Exactly solvable pieces for the spin-5/2 Heisenberg model on the Lieb lattice

Spins 5/2 sit on the infinite Lieb lattice (a square lattice with an extra site on every bond). Its 2D cell has three sites (A, B1, B2), and B1(0,1) is B1 shifted by (0,1) cells. Each cell's four bonds are equivalent, with J = 1: A–B1, A–B1(0,1), A–B2, A–B2(1,0).
H = Σ J Sᵢ·Sⱼ counts each bond once, with ħ = 1. Bound the ground-state energy per site, e.

Decimal bounds are rounded outwards (lower ones down, upper ones up). Gaps and percentages come from the printed numbers.

Let c be the mean of ⟨S·S⟩ over the bonds. There are 4/3 bonds per site, so e = (4/3)c. An operator inequality on a small piece, averaged over its symmetry copies, constrains c in any state. Minimizing e under such constraints gives a lower bound. A piece's sites are numbered as listed, and a sum of spins shares its letter with its quantum number.

Single bonds allow −35/4 ≤ c ≤ 25/4, so e ≥ −35/3, with the optimum c = −35/4.

Stars.
(a) On the four-arm star {A, B1, B2, B1(0,1), B2(1,0)}, K = S₂+S₃+S₄+S₅ and T = S₁+K give S₁·K = (1/2)T(T+1) − (1/2)K(K+1) − 35/8, with minimum −55/2 at (K, T) = (10, 15/2) (next −25 at (9, 13/2), then −45/2 at (8, 11/2)). Its four bonds give 4c ≥ −55/2, which the last optimum's −35 violates.
By (a), e = (1/3)(4c) ≥ −55/6, now at c = −55/8.

Trial states give upper bounds.
Put B1 and B2 down and A up in every cell. Then 4 of 4 bonds are antiparallel, so c = −25/4 and e ≤ −25/3 < −8.3333.
On each antiparallel bond, with i up and j down, now apply exp(−2iθ SˣᵢSʸⱼ), and write s = sin θ, u = cos θ. These gates commute, and a partner of spin S shortens a site's mean spin by u^(2S). Summing 2S over a site's partners gives m = 20 (A) and 10 (B1, B2). With g = uᵐ⁻¹, a gated bond's ⟨S·S⟩ is multiplied by gᵢgⱼ + s(gᵢ + gⱼ):
  c = −(25/4)u²⁸ − (25/4)su⁹ − (25/4)su¹⁹
At s = 0.07, c ≈ −6.6801 and e ≤ −8.9068.

Each row keeps the pieces above it, except in the last column. Gaps run from the exact fractions above to the −8.9068 of the gated state, relative to its magnitude.
pieces added | inequalities kept for these pieces (the strongest for each left side) | e ≥ | gap | e ≥ from these and single bonds
single bonds | 2 | −11.6667 | 31% | −11.6667
stars | 1 | −9.1667 | 2.9% | −9.1667

So −9.1667 ≤ e ≤ −8.9068.